A band-filling lower bound for the Kondo lattice model on the triangular tube at n = 1

Spin-½ electrons move on an infinite one-dimensional lattice with sites A, B and C in each cell. Each site i also has a localized spin ½, labelled i′. Each cell's bonds, with the far end's cell offset in brackets, are of two types:
  α (legs): A–A(1), B–B(1), C–C(1), with t = 1
  β (rungs): A–B, A–C, B–C, with t = 2
Each site has four bonds.

  H = −Σ_bonds t T_ij + Σ_sites J_K S_i·S_i′,

with T_ij = Σ_σ (c†_iσ c_jσ + h.c.), n_i = n_i↑ + n_i↓ and S_i the spin at i. Here J_K = 1. There is n = 1 electron per site, and e is the ground-state energy per site. How well does Pauli's principle for composite fermions bound e?

Bounds are rounded outwards (lower ones down, upper ones up). Gaps and percentages come from the printed numbers.

All sites are equivalent, so a ground state averaged over lattice symmetries and spin rotations has ⟨n_iσ⟩ = 1/2. Let F_i = (S_i′·σ)c_i, with σ the Pauli matrices, and y = S_i·S_i′. Summed over spin, c†F = 2y and F†F = (3/4)n_i − 2y. The mean anticommutators are 1 for c and 3/4 − 2⟨y⟩ for F, with no cross term, and ⟨y⟩ ≥ −3/4 makes the latter at most 9/4. For any μ and λ, H − (μ − 3λ/4)N is a quadratic form in (c, F), and each level ε of the hopping matrix gives it the block [[ε − μ, 0.25 + λ/2], [0.25 + λ/2, λ]]. Since 0 ≤ A†A ≤ {A, A†} for any sum A of these operators, the matching block of occupations lies between 0 and diag(1, 9/4). Its least energy f is the sum of the negative eigenvalues of that diagonal matrix times the form's block. They solve E² − τE + D = 0, with τ the product's trace and D its determinant. With both spins,
  e ≥ μ − 0.75λ + 2 avg f(ε),
where avg is the mean over the levels.

At wave number k the levels solve ε³ + (6 cos k)ε² − (6 − 6 cos 2k)ε + 16 − 18 cos k + 2 cos 3k = 0. Let w sum the products of t over the walks of j steps from A to each site. By j:
    1: 2 on B, C; 1 on A(−1), A(1). Σw² = 10.
    2: 10 on A; 4 on B(−1), C(−1), B, C, B(1), C(1); 1 on A(−2), A(2). Σw² = 198.
    3: 36 on B, C; 27 on A(−1), A(1); 16 on A; 12 on B(−1), C(−1), B(1), C(1); 6 on B(−2), C(−2), B(2), C(2); 1 on A(−3), A(3). Σw² = 5028.
    4: 198 on A; 128 on B, C; 120 on B(−1), C(−1), B(1), C(1); 64 on A(−1), A(1); 52 on A(−2), A(2); 24 on B(−2), C(−2), B(2), C(2); 8 on B(−3), C(−3), B(3), C(3); 1 on A(−4), A(4). Σw² = 145734.
    5: 892 on B, C; 730 on A(−1), A(1); 640 on A; 520 on 4 sites; 280 on 4 sites; 160 on A(−2), A(2); 85 on A(−3), A(3); 40 on 4 sites; 10 on 4 sites; 1 on A(−5), A(5). Σw² = 4534380.
    6: 5028 on A; 4104 on B, C; 3672 on 4 sites; 2880 on A(−1), A(1); 1935 on A(−2), A(2); 1440 on 4 sites; 540 on 4 sites; 320 on A(−3), A(3); 126 on A(−4), A(4); 60 on 4 sites; 12 on 4 sites; 1 on A(−6), A(6). Σw² = 146690332.
The moment M_j = avg ε^j is (−1)^j w at the start, and M_2j = Σw². These and longer walks give M_1 = 0, M_2 = 10, M_3 = −16, M_4 = 198, M_5 = −640, M_6 = 5028, M_7 = −22176 and M_8 = 145734.

A site's |t| add up to 6, so x = ε/6 lies in [−1, 1], and any polynomial p(x) ≤ f there gives a bound. It suffices that p ≤ 0, p ≤ τ and p² − τp + D ≥ 0, which exact root isolation confirms. The mean of x^j is M_j/6^j, shown rounded where it is long.
  μ = 0, λ = 0: τ = ε, D = −0.140625, p = −2.769x² + 3x − 0.856, and 0 + 2(−0.856 − 2.769 × 5/18) gives e ≥ −3.2504.
  μ = 0.4, λ = 0: τ = ε − 0.4, D = −0.140625, p = 1.737x⁴ − 0.329x³ − 4.101x² + 3.527x − 0.86, and 0.4 + 2(−0.86 − 4.101 × 5/18 − 0.329 × (−2/27) + 1.737 × 11/72) gives e ≥ −3.0189.
  μ = 0.4, λ = 0: τ = ε − 0.4, D = −0.140625, p = −3.085x⁶ + 0.252x⁵ + 5.942x⁴ − 0.788x³ − 5.508x² + 3.668x − 0.747, and 0.4 + 2(−0.747 − 5.508 × 5/18 − 0.788 × (−2/27) + 5.942 × 11/72 + 0.252 × (−20/243) − 3.085 × 0.10777) gives e ≥ −2.9281.
For the last, with each entry rounded from its exact value:
ε | τ | D | roots | f | p
−6 | −6.400 | −0.141 | −6.422, 0.022 | −6.422 | −6.530
−4.5 | −4.900 | −0.141 | −4.929, 0.029 | −4.929 | −4.993
−3 | −3.400 | −0.141 | −3.441, 0.041 | −3.441 | −3.544
−1.5 | −1.900 | −0.141 | −1.971, 0.071 | −1.971 | −1.974
0 | −0.400 | −0.141 | −0.625, 0.225 | −0.625 | −0.747
1.5 | 1.100 | −0.141 | −0.116, 1.216 | −0.116 | −0.164
3 | 2.600 | −0.141 | −0.053, 2.653 | −0.053 | −0.057
4.5 | 4.100 | −0.141 | −0.034, 4.134 | −0.034 | −0.036
6 | 5.600 | −0.141 | −0.025, 5.625 | −0.025 | −0.266

Upper bounds come from trial states. Uncorrelated sites, filled at random so as to minimize just the on-site terms, have energy −0.75. A Fermi sea among frozen local spins (hardly any net spin) gives e ≤ −2.6185. Matrix-product states of bond dimension 16, 40 and 100 give e ≤ −2.5014, −2.6088 and −2.6367. A gap is the distance from a lower bound to −2.6367, relative to the energy −0.75 + 2.6367 = 1.8867 gained over the uncorrelated sites.

Higher degrees use longer walks:
highest degree allowed | μ | λ | lower bound | gap | seconds
2 | 0 | 0 | −3.2504 | 33% | 0.1
4 | 0.4 | 0 | −3.0189 | 20% | 0.1
6 | 0.4 | 0 | −2.9281 | 15% | 0.1
8 | 0.7 | 0.03 | −2.8163 | 9.5% | 0.1
12 | 0.61 | 0.03 | −2.7902 | 8.1% | 0.2
16 | 0.6 | 0.03 | −2.7851 | 7.9% | 0.4
24 | 0.6 | 0.03 | −2.7835 | 7.8% | 0.8

Bounding the two parts of H separately gives −2.6118 for the free band (at degree 24) and −0.75 for the on-site term, or −3.3618 together, a gap of 38%. The table's last row closes 80% of that. With λ = 0, which leaves out the identity for F†F, degree 24 gives −2.8021 in place of −2.7835.

Anderson's bound instead spreads one cell of H − μN over equivalent terms of an operator h on the sites A0 B0 C0 A1, numbered from 1, and takes its lowest level over all particle numbers. Sites are named by position, so B1 is site B of cell 1. The best weights, at μ = 0.34, round to
  h = −3 T_14 − 5.28(T_12 + T_13)/2 − 0.72 T_23 + 2.83 S_1·S_1′ + 0.17 S_4·S_4′ − 0.3 n_1 − 1.45(n_2 + n_3)/2 + 0.73 n_4.
With 0, 1, 2, … electrons the lowest levels are about 0.00, −6.46, −10.80, −11.075, −11.080, −11.085, −11.086, −7.67, −2.04. The proved minimum gives e ≥ [−11.0862 + 0.34 × 3]/3 = −3.3554. A separate certificate, not shown, has less rounded coefficients, and its own minimum over all particle numbers gives −3.3528.
Below, J_K varies, and new upper bounds are from mean-field states or uncorrelated sites.
J_K | separate parts | degree 24 | cluster | upper bound
0.25 | −2.7993 | −2.6273 | −3.2951 | −2.6008
0.5 | −2.9868 | −2.6627 | −3.3092 | −2.6053
1 | −3.3618 | −2.7835 | −3.3528 | −2.6367
2 | −4.1118 | −3.1366 | −3.5091 | −2.6595
4 | −5.6118 | −4.1111 | −4.1560 | −3.0000
The cluster never beats the degree-24 bound here.

Result: −2.7835 ≤ e ≤ −2.6367, a gap of 7.8%. The lower bound comes from band filling at degree 24, by a separate certificate that is not shown.